A one-dimensional cluster A₃B₂ with contact forces

The real line holds three bosons A of mass 2 and two bosons B of mass 1. H = Σpᵢ²/2mᵢ + Σgᵢⱼδ(xᵢ − xⱼ) over ten pairs (ħ = 1), where g(AA) = −1, g(AB) = −3 and g(BB) = −1. Is A₃B₂ stable, and where is the bottom E of its spectrum?

Decimal bounds, including those on the margin of stability, are rounded outwards (lower ones down, upper ones up). Percentages come from the printed bounds.

A pair of reduced mass μ has the cusp exp(−κ|x|), with κ = −μg: κ(AA) = 1 × 1 = 1, κ(AB) = 3 × 2/3 = 2 and κ(BB) = 1 × 1/2 = 1/2. So A₂ is bound at −½ × 1 × 1 = −1/2, AB is bound at −½ × 2 × 3 = −3 and B₂ is bound at −½ × 1/2 × 1 = −1/4.

Hall–Post: the internal kinetic energy is the sum of the pairs' relative ones with weights (mᵢ + mⱼ)/8, and each weight divides that pair's energy. That gives E ≥ −3 × (1/2)/(1/2) − 6 × 3/(3/8) − (1/4)/(1/4) = −52.

Barta: E is at least the least Hψ/ψ of any positive ψ. The product ψ of the ten cusps cancels every δ, and decays in each gap at the rate a = Σκ of the pairs spanning it. With vᵢ = −∂ᵢ ln ψ/mᵢ, the six orderings up to reflection have
ordering | a | v | Hψ/ψ = −Σ½mv² | probability
AAABB | 6, 10, 12, 13/2 | −3, −2, −1, 11/2, 13/2 | −9 − 4 − 1 − 121/8 − 169/8 = −201/4 | 0.1376
AABAB | 6, 10, 17/2, 13/2 | −3, −2, 3/2, 1, 13/2 | −9 − 4 − 9/8 − 1 − 169/8 = −145/4 | 0.1942
AABBA | 6, 10, 17/2, 6 | −3, −2, 3/2, 5/2, 3 | −9 − 4 − 9/8 − 25/8 − 9 = −105/4 | 0.2104
ABAAB | 6, 17/2, 17/2, 13/2 | −3, −5/2, 0, 1, 13/2 | −9 − 25/8 − 1 − 169/8 = −137/4 | 0.2285
ABABA | 6, 17/2, 17/2, 6 | −3, −5/2, 0, 5/2, 3 | −9 − 25/8 − 25/8 − 9 = −97/4 | 0.1238
BAAAB | 13/2, 17/2, 17/2, 13/2 | −13/2, −1, 0, 1, 13/2 | −169/8 − 1 − 1 − 169/8 = −177/4 | 0.1055
The least value, in AAABB, proves E ≥ −201/4 = −50.2500. The probabilities go as 1/Πa, halved for ABABA and BAAAB with no separate mirror image, and averaging with their unrounded values gives E ≤ −34.9733.

The v need not be a gradient. Squaring ∂ᵢ + mᵢvᵢ proves E ≥ −max Σ½mv² whenever the separation speeds of two neighbours, before and after their exchange, add up to at least −2g: 2 for AA, 6 for AB and 2 for BB. The optimum rounds to this, with v reversed and negated in mirror images.
ordering | v | Σ½mv²
AAABB | −2.68, −1.68, −0.68, 4.53, 5.53 | 36.0181
AABAB | −3.14, −2.14, 0.99, 1.78, 5.99 | 36.0377
AABBA | −3.36, −2.36, 1.21, 2.21, 4 | 36.0333
ABAAB | −3.62, −2.45, 0.42, 1.42, 5.97 | 36.1189
ABABA | −3.88, −2.43, 0, 2.43, 3.88 | 36.0137
BAAAB | −5.83, −1, 0, 1, 5.83 | 35.9889
In ABAAB, for instance, AB has 1.17 + 4.83 = 6 with BAAAB, BA has 2.87 + 3.13 = 6 with AABAB, AA has 2 × 1 = 2 and AB has 4.55 + 1.45 = 6 with ABABA. Hence E ≥ −36.1189.

For an upper bound, let the rate in a gap depend freely on the two groups that it separates: a = 6.7 for A–A₂B₂, 6 for B–A₃B, 10.3 for A₂–AB₂, 9 for AB–A₂B and 10.9 for B₂–A₃.
ordering | probability | v | Σ½mv² | contacts Σga
AAABB | 0.1646 | −3.35, −1.8, −0.3, 4.9, 6 | 44.56 | −6.7 − 10.3 − 32.7 − 6 = −55.7
AABAB | 0.1993 | −3.35, −1.8, 1.3, 1.5, 6 | 35.56 | −6.7 − 30.9 − 27 − 18 = −82.6
AABBA | 0.1785 | −3.35, −1.8, 1.3, 2.3, 3.35 | 29.18 | −6.7 − 30.9 − 9 − 20.1 = −66.7
ABAAB | 0.2281 | −3.35, −2.3, 0, 1.5, 6 | 34.12 | −20.1 − 27 − 9 − 18 = −74.1
ABABA | 0.1021 | −3.35, −2.3, 0, 2.3, 3.35 | 27.74 | −20.1 − 27 − 27 − 20.1 = −94.2
BAAAB | 0.1274 | −6, −1.5, 0, 1.5, 6 | 40.50 | −18 − 9 − 9 − 18 = −54
The unrounded entries give E ≤ −35.5367, and sums of 3, 8 and 24 such functions, with identical particles told apart and then symmetrized, give −35.6069, −35.6988 and −35.7243 (5.9 s).

Against E ≤ −35.7243, relative gaps are 46% for Hall–Post, 41% for Barta and 0.89% for the unrounded v, whose bound is −36.0426 (40 ms). Uncertified, the optimum's multipliers (and the trial state) give probability 0.224 (0.228) to ABAAB, 0.205 (0.205) to AABAB and 0.194 (0.176) to AAABB, the trial state's three likeliest orderings, while ⟨δ⟩ is 3.06 (3.17) for AA, 3.35 (3.30) for AB and 2.64 (2.61) for BB.

The same bound on the fragments gives thresholds of at least −19.3171 for A + A₂B₂, at least −16.6094 for B + A₃B, at least −11.4162 for AB + A₂B, at least −7.8960 for A₂ + AB₂ and −9/4 for B₂ + A₃. So A₃B₂ is stable, by at least 16.4072, or about 46% of |E|.